Ground-state bootstrap of a soft mode with three components

On the whole of ℝ³, with ħ = 1, H = ½(p_x² + p_y² + p_z²) + V and
  V = −0.25(x² + y² + z²) + 0.25(x² + y² + z²)² + 3(x²y² + x²z² + y²z²) + 0.5(x² + y² + z²)³ + 3(x + y + z).
Bound the ground energy E₀ on both sides.

Bounds, including derived ones, are rounded outwards (lower ones down, upper ones up). Widths, growth factors and percentages come from the printed numbers, and keep two significant digits.

Expanded, V = 0.5x⁶ + 1.5x⁴y² + 1.5x⁴z² + 1.5x²y⁴ + 3x²y²z² + 1.5x²z⁴ + 0.5y⁶ + 1.5y⁴z² + 1.5y²z⁴ + 0.5z⁶ + 0.25x⁴ + 3.5x²y² + 3.5x²z² + 0.25y⁴ + 3.5y²z² + 0.25z⁴ − 0.25x² − 0.25y² − 0.25z² + 3x + 3y + 3z. The ground state is invariant under (y, z) → (z, y) and (x, y) → (y, x). The partial derivatives of V are
  V_x = 3x⁵ + 6x³y² + 6x³z² + 3xy⁴ + 6xy²z² + 3xz⁴ + x³ + 7xy² + 7xz² − 0.5x + 3
  V_y = 3x⁴y + 6x²y³ + 6x²yz² + 3y⁵ + 6y³z² + 3yz⁴ + 7x²y + y³ + 7yz² − 0.5y + 3
  V_z = 3x⁴z + 6x²y²z + 6x²z³ + 3y⁴z + 6y²z³ + 3z⁵ + 7x²z + 7y²z + z³ − 0.5z + 3
Stationarity, ⟨[H, O]⟩ = 0, gives
  O = xp_x: ⟨p_x²⟩ = 3⟨x⁶⟩ + 6⟨x⁴y²⟩ + 6⟨x⁴z²⟩ + 3⟨x²y⁴⟩ + 6⟨x²y²z²⟩ + 3⟨x²z⁴⟩ + ⟨x⁴⟩ + 7⟨x²y²⟩ + 7⟨x²z²⟩ − 0.5⟨x²⟩ + 3⟨x⟩
  O = p_x: 3⟨x⁵⟩ + 6⟨x³y²⟩ + 6⟨x³z²⟩ + 3⟨xy⁴⟩ + 6⟨xy²z²⟩ + 3⟨xz⁴⟩ + ⟨x³⟩ + 7⟨xy²⟩ + 7⟨xz²⟩ − 0.5⟨x⟩ + 3 = 0
So E₀ = ⟨ε⟩, with ε = 2x⁶ + 6x⁴y² + 6x⁴z² + 6x²y⁴ + 12x²y²z² + 6x²z⁴ + 2y⁶ + 6y⁴z² + 6y²z⁴ + 2z⁶ + 0.75x⁴ + 10.5x²y² + 10.5x²z² + 0.75y⁴ + 10.5y²z² + 0.75z⁴ − 0.5x² − 0.5y² − 0.5z² + 4.5x + 4.5y + 4.5z.

Every state has ⟨O†O⟩ ≥ 0, and the ground state also has ⟨O†[H, O]⟩ ≥ 0, as O cannot lower its energy.

Give weight 1 to x, y and z and weight 3 to each momentum. Both conditions, for all O up to a total weight, and stationarity, for products of two such O, form a semidefinite program in the moments. Its least and greatest ⟨H⟩ bound E₀, and its duals are checked exactly. The width between the bounds is relative to the zero-point energy, E₀ − min V ≈ 4.46.

constraints | free moments | lower | upper | width | seconds
⟨V⟩ with position moments only | 22 | −3.7945 | none | — | 0.03
weight 3, without ⟨O†[H, O]⟩ ≥ 0 | 21 | 0.600 | none | — | 0.05
weight 3 (23 operators) | 28 | 0.600 | 1.71 | 0.25 | 0.08
weight 4 (47 operators) | 62 | 0.6622 | 0.6781 | 0.0036 | 0.6
weight 5 (86 operators) | 114 | 0.67025 | 0.67089 | 1.4×10⁻⁴ | 5
weight 6 (150 operators) | 183 | 0.6704594 | 0.6704732 | 3.1×10⁻⁶ | 31

Trial states give E₀ ≤ 0.85 (Hartree product) and E₀ ≤ 0.6704635 (24 oscillator states a variable). The bootstrap's upper bound passes the first at weight 4.

With constraints left out at weight 4, each bound's distance from the opposite end of the best interval, [0.6704594, 0.6704635], grows by the factor in brackets:

restriction | lower | upper
momenta appear in no product | 0.646 (×3.0) | 1.46 (×100)
no O above weight 3 mixes variables | 0.637 (×4.0) | 1.25 (×76)
no O above weight 3 mixes three variables | 0.659 (×1.4) | 0.703 (×4.3)
⟨O†O⟩ only without momenta | −1.20 (×230) | 1.23 (×73)
⟨O†[H, O]⟩ ≥ 0 only to weight 3, stationarity kept | 0.657 (×1.6) | 0.683 (×1.6)

The same constraints bound other means. The further columns are uncertified.

mean of | certified at weight 4 | a loose optimum at weight 3, without ⟨O†[H, O]⟩ ≥ 0 | Hartree product state
x | [−0.3639, −0.3618] | −0.36 | −0.34
x² | [0.2965, 0.2991] | 0.30 | 0.28
xy | [0.1129, 0.1152] | 0.11 | 0.12
x⁴ | [0.2162, 0.2228] | 0.24 | 0.18
p_x² | [1.609, 1.623] | 1.58 | 1.63

The covariance of x and y is in [−0.0196, −0.0156], so they are anticorrelated. The variance of x is at least 0.164, so the dipole sum rule makes its polarizability at least 4 × 0.164² ≥ 0.107. A Gaussian with variances 0.15, 0.15 and 0.15, centred at (−0.34, −0.34, −0.34), gives E₀ ≤ 0.918, above the best upper bound by 5.6% of the zero-point energy.